Do the charges −1, −0.95 and 1.05 bind at masses 1, 1/2 and 1/4?

In the 3D continuum (ħ = 1), three particles with masses 1, 1/2 and 1/4 and charges −1, −0.95 and 1.05 have
H = p₁²/2 + p₂² + 2p₃² + 0.95/r₁₂ − 1.05/r₁₃ − 0.9975/r₂₃.
E is the bottom of the spectrum at zero total momentum.

Final and intermediate bounds are rounded outwards (lower ones down, upper ones up), with their coefficients rounded in the safe direction. Percentages come from the printed numbers.

1. The threshold. The atom 13 has reduced mass 0.2 and energy −0.11025 and the atom 23 has reduced mass 1/6 and energy −0.0829171875, so binding means E < −0.11025. Far away, particle 2 feels −0.0475/r, which guarantees some binding but not how much.

2. One exponential. Any state's mean energy bounds E from above. Put r₁₂ = x + y, r₁₃ = x + z, r₂₃ = y + z, with volume r₁₂r₁₃r₂₃ dx dy dz. For the weight exp(−αx − βy − γz), let Π = αβγ. In units of 1/Π³, the overlap (the integral of 1) is 2(α + β + γ)(αβ + αγ + βγ) − 4Π, and the integral of 1/r₁₂ is 2α²β² + (α + β + γ)Π. By parts, ψ = e^(−F) has ⟨p²⟩ = ⟨∇²F⟩/2. Between two exponentials with exponents a, b and a′, b′ at a particle, its p² gives (a + b)(a′ + b′) − (ab′ + a′b)(1 − cos θ), with θ the angle there, and the integral of 1 − cos θ₁ is 4α²(β + γ). Take ψ = exp(−r₁₂/2 − 13r₁₃/2).
ψ² has (α, β, γ) = (14, 1, 13), Π = 182 and overlap 2·28·209 − 4·182 = 10976. 1/r₁₂ gives 2·14² + 5096 = 5488, 1/r₁₃ gives 2·182² + 5096 = 71344 and 1/r₂₃ gives 2·13² + 5096 = 5434.
Then p₁² gives (1/2)·5488 + (13/2)·71344 = 466480, p₂² gives (1/2)·5488 = 2744 and p₃² gives (13/2)·71344 = 463736. The kinetic energy is (1/2)·466480 + 2744 + 2·463736 = 1163456 and the net attraction is −0.95·5488 + 1.05·71344 + 0.9975·5434 = 75118.015.
Multiplying the exponents by λ gives ⟨H⟩ ≤ 106λ² − 6.84384λ. At λ ≈ 0.03228, E ≤ −6.84384²/(4·106) ≤ −0.11046. That is 0.19% below −0.11025.

3. Two exponentials. Take ψ = φ + 0.9χ, with φ = exp(−r₁₂ − 12r₁₃ − r₂₃) and χ = exp(r₁₂ − 7r₁₃ − 11r₂₃).
φ² has (α, β, γ) = (26, 4, 26), Π = 2704 and overlap 2·56·884 − 4·2704 = 88192. 1/r₁₂ gives 2·104² + 151424 = 173056, 1/r₁₃ gives 2·676² + 151424 = 1065376 and 1/r₂₃ gives 2·104² + 151424 = 173056.
Then p₁² gives 173056 + 12·1065376 = 12957568, p₂² gives 173056 + 173056 = 346112 and p₃² gives 12·1065376 + 173056 = 12957568. The kinetic energy is (1/2)·12957568 + 346112 + 2·12957568 = 32740032 and the net attraction is −0.95·173056 + 1.05·1065376 + 0.9975·173056 = 1126864.96.
φχ has (α, β, γ) = (19, 12, 31), Π = 7068 and overlap 2·62·1189 − 4·7068 = 119164. 1/r₁₂ gives 2·228² + 438216 = 542184, 1/r₁₃ gives 2·589² + 438216 = 1132058 and 1/r₂₃ gives 2·372² + 438216 = 714984. The three 1 − cos θ give 62092, 28800 and 119164.
Then p₁² gives 78·119164 + 5·62092 = 9605252, p₂² gives 20·119164 − 10·28800 = 2095280 and p₃² gives 234·119164 − 139·119164 = 11320580. The kinetic energy is (1/2)·9605252 + 2095280 + 2·11320580 = 29539066 and the net attraction is −0.95·542184 + 1.05·1132058 + 0.9975·714984 = 1386782.64.
χ² has (α, β, γ) = (12, 20, 36), Π = 8640 and overlap 2·68·1392 − 4·8640 = 154752. 1/r₁₂ gives 2·240² + 587520 = 702720, 1/r₁₃ gives 2·432² + 587520 = 960768 and 1/r₂₃ gives 2·720² + 587520 = 1624320.
Then p₁² gives −702720 + 7·960768 = 6022656, p₂² gives −702720 + 11·1624320 = 17164800 and p₃² gives 7·960768 + 11·1624320 = 24592896. The kinetic energy is (1/2)·6022656 + 17164800 + 2·24592896 = 69361920 and the net attraction is −0.95·702720 + 1.05·960768 + 0.9975·1624320 = 1961481.6.
Relative to φ², the other two have the weights 1.8·(676/1767)³ ≈ 0.1007866 and 0.81·(169/540)³ ≈ 0.02482926. The sums are about 104044.5 for the norm, 37439380 for the kinetic energy and 1315336 for the attraction.
Multiplying the exponents by λ gives ⟨H⟩ ≤ 359.841λ² − 12.6420λ. At λ ≈ 0.01757, E ≤ −12.6420²/(4·359.841) ≤ −0.11103.

Result: E ≤ −0.11103. The system is bound by at least 0.11103 − 0.11025 = 0.00078, or about 0.71% of the atom's binding energy. A large basis gives −0.11245 (uncertified), so the proof finds about 35% of the binding.
Step 3's state has ⟨1/r₁₂⟩ ≤ 0.0414, ⟨1/r₁₃⟩ ≈ 0.203 and ⟨1/r₂₃⟩ ≈ 0.0482. So it stays below −0.11025 while the coefficient of 1/r₁₂ is under 0.95 + 0.00078/0.0414 ≥ 0.968.

Second case. Three particles with masses 1, 1/2 and 1/4 and charges −1, −1.05 and 1.05 have
H = p₁²/2 + p₂² + 2p₃² + 1.05/r₁₂ − 1.05/r₁₃ − 1.1025/r₂₃.

1. The threshold. The atom 13 has reduced mass 0.2 and energy −0.11025 and the atom 23 has reduced mass 1/6 and energy −0.1012921875, so binding means E < −0.11025. Far away, particle 2 feels −0.0525/r, which guarantees some binding but not how much.

2. One exponential. Take ψ = exp(−r₁₂/2 − 13r₁₃/2).
ψ² has (α, β, γ) = (14, 1, 13), Π = 182 and overlap 2·28·209 − 4·182 = 10976. 1/r₁₂ gives 2·14² + 5096 = 5488, 1/r₁₃ gives 2·182² + 5096 = 71344 and 1/r₂₃ gives 2·13² + 5096 = 5434.
Then p₁² gives (1/2)·5488 + (13/2)·71344 = 466480, p₂² gives (1/2)·5488 = 2744 and p₃² gives (13/2)·71344 = 463736. The kinetic energy is (1/2)·466480 + 2744 + 2·463736 = 1163456 and the net attraction is −1.05·5488 + 1.05·71344 + 1.1025·5434 = 75139.785.
Multiplying the exponents by λ gives ⟨H⟩ ≤ 106λ² − 6.84582λ. At λ ≈ 0.03229, E ≤ −6.84582²/(4·106) ≤ −0.11053. That is 0.25% below −0.11025.

3. Two exponentials. Take ψ = φ + χ, with φ = exp(r₁₂ − 5r₁₃ − 9r₂₃) and χ = exp(−r₁₂ − 9r₁₃ − r₂₃).
φ² has (α, β, γ) = (8, 16, 28), Π = 3584 and overlap 2·52·800 − 4·3584 = 68864. 1/r₁₂ gives 2·128² + 186368 = 219136, 1/r₁₃ gives 2·224² + 186368 = 286720 and 1/r₂₃ gives 2·448² + 186368 = 587776.
Then p₁² gives −219136 + 5·286720 = 1214464, p₂² gives −219136 + 9·587776 = 5070848 and p₃² gives 5·286720 + 9·587776 = 6723584. The kinetic energy is (1/2)·1214464 + 5070848 + 2·6723584 = 19125248 and the net attraction is −1.05·219136 + 1.05·286720 + 1.1025·587776 = 718986.24.
φχ has (α, β, γ) = (14, 10, 24), Π = 3360 and overlap 2·48·716 − 4·3360 = 55296. 1/r₁₂ gives 2·140² + 161280 = 200480, 1/r₁₃ gives 2·336² + 161280 = 387072 and 1/r₂₃ gives 2·240² + 161280 = 276480. The three 1 − cos θ give 26656, 15200 and 55296.
Then p₁² gives 40·55296 + 4·26656 = 2318464, p₂² gives 16·55296 − 8·15200 = 763136 and p₃² gives 140·55296 − 86·55296 = 2985984. The kinetic energy is (1/2)·2318464 + 763136 + 2·2985984 = 7894336 and the net attraction is −1.05·200480 + 1.05·387072 + 1.1025·276480 = 500740.8.
χ² has (α, β, γ) = (20, 4, 20), Π = 1600 and overlap 2·44·560 − 4·1600 = 42880. 1/r₁₂ gives 2·80² + 70400 = 83200, 1/r₁₃ gives 2·400² + 70400 = 390400 and 1/r₂₃ gives 2·80² + 70400 = 83200.
Then p₁² gives 83200 + 9·390400 = 3596800, p₂² gives 83200 + 83200 = 166400 and p₃² gives 9·390400 + 83200 = 3596800. The kinetic energy is (1/2)·3596800 + 166400 + 2·3596800 = 9158400 and the net attraction is −1.05·83200 + 1.05·390400 + 1.1025·83200 = 414288.
Relative to φ², the other two have the weights 2·(16/15)³ ≈ 2.4272593 and (56/25)³ = 11.239424. The sums are about 685028.23 for the norm, 141221990 for the kinetic energy and 6590772.5 for the attraction.
Multiplying the exponents by λ gives ⟨H⟩ ≤ 206.155λ² − 9.62116λ. At λ ≈ 0.02333, E ≤ −9.62116²/(4·206.155) ≤ −0.11225.

Result: E ≤ −0.11225. The system is bound by at least 0.11225 − 0.11025 = 0.002, or about 1.8% of the atom's binding energy. A large basis gives −0.11553 (uncertified), so the proof finds about 38% of the binding.
Step 3's state has ⟨1/r₁₂⟩ ≤ 0.0559, ⟨1/r₁₃⟩ ≈ 0.191 and ⟨1/r₂₃⟩ ≈ 0.0747. So it stays below −0.11025 while the coefficient of 1/r₁₂ is under 1.05 + 0.002/0.0559 ≥ 1.085.